Weighted cluster bounds for the Hubbard model on a two-dimensional net with triangles, four-rings and three sites per cell at n = 1

Spin-½ electrons move on an infinite two-dimensional lattice with sites A, B and C in each cell. Each cell's bonds, with the far end's cell offset in brackets, are of three types:
  α: A–B, A–C, A–B(1,0), A–C(1,0)
  β: B–C
  γ: C–B(0,1), C–B(1,1)
Coordination numbers are 4 for A, and 5 for B and C.

  H = −Σ_bonds t T_ij + Σ_sites U d_i,

with T_ij = Σ_σ (c†_iσ c_jσ + h.c.), n_i = n_i↑ + n_i↓ and d_i = n_i↑ n_i↓. Here t = 1 and U = 4. There is n = 1 electron per site, and e is the ground-state energy per site. How well do clusters of 2 to 8 sites, and stars, bound e from below?

Bounds are rounded outwards (lower ones down, upper ones up), and levels are rounded down unless marked “about”. Unless stated otherwise, gaps and percentages come from the printed numbers.

Single bonds. Sharing each site's terms equally among its bonds writes H − μ Σ n_i, with μ = 2, as a sum of two-site operators h.
  α, 4 per cell (1 = A, 2 = B): h = −T_12 + d_1 + 0.8 d_2 − 0.5 n_1 − 0.4 n_2. With N = 0 to 4 electrons the lowest levels are 0, −0.45 − 0.05√401 ≥ −1.4513, −2.5, −0.45 − 0.05√401 ≥ −1.4513 and 0.
  β, 1 per cell (1 = B, 2 = C): h = −T_12 + 0.8(d_1 + d_2) − 0.4(n_1 + n_2). The levels are 0, −1.4, −0.4 − 0.4√26 ≥ −2.4397, −1.4 and 0.
  γ, 2 per cell (1 = C, 2 = B): the same h as β.
A cell has ⟨Σ n_i⟩ = 3, so e ≥ [4 × (−2.5) − 2.4397 + 2 × (−2.4397) + 2 × 3]/3 ≥ −3.7731.

Stars. Give each site its own terms, with μ = 2, and half of each of its bonds. Its neighbours then enter through a single orbital 2, with hopping ½√(Σt²).
  A: Σt² = 4 × 1², so h = −T_12 + 4 d_1 − 2 n_1, with lowest levels 0, −1 − √2 ≥ −2.4143, −1 − √5 ≥ −3.2361, −1 − √2 ≥ −2.4143 and 0 for N = 0 to 4.
  B and C: Σt² = 5 × 1², so h = −√1.25 T_12 + 4 d_1 − 2 n_1, with lowest levels 0, −2.5, −1 − √6 ≥ −3.4495, −2.5 and 0 for N = 0 to 4.
So e ≥ [−3.2361 + 2 × (−3.4495) + 2 × 3]/3 ≥ −1.3784.

Upper bounds come from trial states. Uncorrelated sites, filled at random so as to minimize just the on-site terms, have energy 0. A Hartree–Fock state in a doubled cell (local spins up to 0.35, hardly any net spin) gives e ≤ −0.8352. Separate strips holding 6/7 of the bonds, in matrix-product states of bond dimension 120, give e ≤ −0.8039. A gap is the distance from a lower bound to −0.8352, relative to the energy 0.8352 gained over the uncorrelated sites.

Anderson's clusters. Averaging a ground state over the lattice's symmetries keeps its energy and gives equivalent terms equal means. The equivalent sites are B ~ C. So if a cluster operator h has the same total coefficient, for each type of term, as one cell of H − μ Σ n_i, then 3e − 3μ = ⟨h⟩, which is at least the lowest level λ of h over all sectors of particle number and Sᶻ. Each bound has its own best μ, and a cluster's means refer to a mixture of the lowest states of h with the right density. Several clusters (I, II, …) may share h, and then their λ add. In equal sharing, each of them counts once for every symmetric copy that it has per cell. The table gives the lower bound on e when each total is shared equally, and when the shares are optimized. Sites are named by position, so B10 is site B of cell (1,0).
row | sites | shape | bonds | largest sector | equal weights | optimized | gap | seconds
(a) | A00 B00 C00; A00 C00 B11 | triangle; path | 2α 1β; 1α 1γ | 9 | −2.2695 | −2.0381 | 144% | 0.2
(b) | A00 B00 C00 B11 | triangle, one dangling site | 2α 1β 1γ | 36 | −2.1824 | −1.9802 | 137% | 0.1
(c) | A00 B00 C00 C10 B11 | triangle, 4-ring | 3α 1β 2γ | 100 | −1.5993 | −1.5222 | 82% | 0.2
(d) | A01 C10 A11 B11 C11 | two triangles, one dangling site | 4α 1β 1γ | 100 | −1.7682 | −1.5618 | 87% | 0.2
(e) | A00 B00 C00 B10 C10 B11 | two triangles, 4-ring | 4α 2β 2γ | 400 | −1.6116 | −1.4869 | 78% | 0.5
(f) | A00 A10 B10 C10 B11 B21 | two triangles, two dangling sites | 4α 1β 2γ | 400 | −1.5102 | −1.3146 | 57% | 0.4
(g) | C00 A01 B01 C01 B11 C11 B12 | two triangles, two 4-rings | 4α 2β 4γ | 1225 | −1.4306 | −1.4023 | 68% | 1
(h) | A01 C10 A11 B11 C11 B12 B22 | two triangles, three dangling sites | 4α 1β 3γ | 1225 | −1.4554 | −1.2901 | 54% | 1
(i) | A01 C10 A11 B11 C11 B21 C21 B22 | three triangles, two 4-rings | 6α 2β 4γ | 4900 | −1.3268 | −1.2589 | 51% | 8
(j) | C00 A01 C10 A11 B11 C11 B12 B22 | two triangles, four dangling sites | 4α 1β 4γ | 4900 | −1.4227 | −1.2300 | 47% | 3
With equal weights (e) loses to some smaller cluster. Optimized, (f) with 6 sites beats every equal-weight row. At equal size, optimized (f) beats (e), (h) beats (g) and (j) beats (i) despite having fewer bonds.

Number the sites as listed, from 1. Row (a) has bonds α 12 13, β 23 in I and α 12, γ 23 in II. Its optimized weights, at μ = 3.08, round to
  h on I = −2.6(T_12 + T_13)/2 − T_23 + 4.24 d_1 + 0.97(d_2 + d_3)/2 − 3.24 n_1 − 2.33(n_2 + n_3)/2.
  h on II = −1.4 T_12 − 2 T_23 − 0.24 d_1 + 5.84 d_2 + 1.19 d_3 + 0.16 n_1 − 3.12 n_2 − 0.71 n_3.
With 0, 1, 2, … electrons the lowest levels are about 0.00, −4.62, −8.191, −8.227, −8.185, −7.86, −5.93 on I; 0.00, −4.57, −7.128, −7.127, −7.129, −4.79, −0.55 on II. The proved minima give e ≥ [−8.2274 − 7.1294 + 3.08 × 3]/3 ≥ −2.0390. A separate certificate, not shown, has less rounded coefficients, and its own minima over all particle numbers give −2.0381.

Row (e) has bonds α 12 13 14 15, β 23 45, γ 36 56. Its optimized weights, at μ = 2.85, round to
  h = −1.06(T_12 + T_14)/2 − 2.94(T_13 + T_15)/2 − (T_23 + T_45)/2 − 2(T_36 + T_56)/2 + 4 d_1 + 1.11(d_2 + d_4)/2 + 5.38(d_3 + d_5)/2 + 1.51 d_6 − 2.85 n_1 − 1.44(n_2 + n_4)/2 − 3.54(n_3 + n_5)/2 − 0.72 n_6.
The levels are about 0.00, −4.85, −8.83, −10.40, −11.49, −12.45, −13.010, −12.972, −12.82, −12.16, −11.49, −8.60, −5.10. The proved minimum gives e ≥ [−13.0105 + 2.85 × 3]/3 ≥ −1.4869.

Row (f) has bonds α 13 14 23 24, β 34, γ 45 46. Its optimized weights, at μ = 2.56, round to
  h = −1.02(T_13 + T_23)/2 − 2.98(T_14 + T_24)/2 − T_34 − 2(T_45 + T_46)/2 + 4(d_1 + d_2)/2 + 0.97 d_3 + 6.9 d_4 + 0.13(d_5 + d_6)/2 − 2.56(n_1 + n_2)/2 − n_3 − 4.08 n_4 − 0.04(n_5 + n_6)/2.
The levels are about 0.00, −5.79, −9.55, −10.58, −11.22, −11.621, −11.624, −11.621, −11.589, −11.07, −10.36, −7.88, −3.36. The proved minimum gives e ≥ [−11.6243 + 2.56 × 3]/3 ≥ −1.3148. A separate certificate with less rounded coefficients gives −1.3146.

Row (j) has bonds α 25 26 45 46, β 56, γ 15 35 67 68. In its certificate, at μ = 2.6, h is the sum over rows of the coefficient times the average of the operators.
operators | equal share | mean at equal shares (uncertified) | optimized coefficient, rounded
d_i on B and C, total 8:
  d_1, d_3, d_7, d_8 | 2/3 | 0.13 | 0.02
  d_5, d_6 | 1/3 | 0.16 | 7.98
n_i on B and C, total −5.2:
  n_1, n_3, n_7, n_8 | 2/3 | 1.09 | −0.01
  n_5, n_6 | 1/3 | 0.90 | −5.19
The terms that leave no choice add −4(T_25 + T_26 + T_45 + T_46)/4 − T_56 − 2(T_15 + T_35 + T_67 + T_68)/4 + 4(d_2 + d_4)/2 − 2.6(n_2 + n_4)/2.
The levels are about 0.00, −4.83, −8.88, −9.96, −10.95, −11.36, −11.486, −11.489, −11.490, −11.491, −11.489, −11.487, −11.34, −10.48, −8.83, −6.24, −3.60. The proved minimum gives e ≥ [−11.4906 + 2.6 × 3]/3 = −1.2302. A separate certificate with less rounded coefficients gives −1.2300. Equal weights let ⟨n_1⟩ exceed ⟨n_5⟩ by 0.19, and the optimum brings both to about 1.02.

Reweighting (j) gains 0.1927, or 33% of its gap at equal weights. By the unrounded bounds of separate runs, reweighting only n_i gives 13% of that gain and only d_i gives 1%.

The gap 0.3948 of (j) splits among the terms of H by the difference of their uncertified means:
term | coefficient per site | mean in the bound | in the best trial state | part of the gap
T_ij on α bonds | −4/3 | 0.7954 | 0.6185 | 0.236
T_ij on β bonds | −1/3 | 0.4821 | 0.4862 | −0.001
T_ij on γ bonds | −2/3 | 0.9086 | 0.7214 | 0.125
d_i on A | 4/3 | 0.0973 | 0.1133 | 0.021
d_i on B and C | 8/3 | 0.1752 | 0.1805 | 0.014

Result: −1.2300 ≤ e ≤ −0.8352, a gap of 47%. The lower bound comes from the separate certificate for row (j).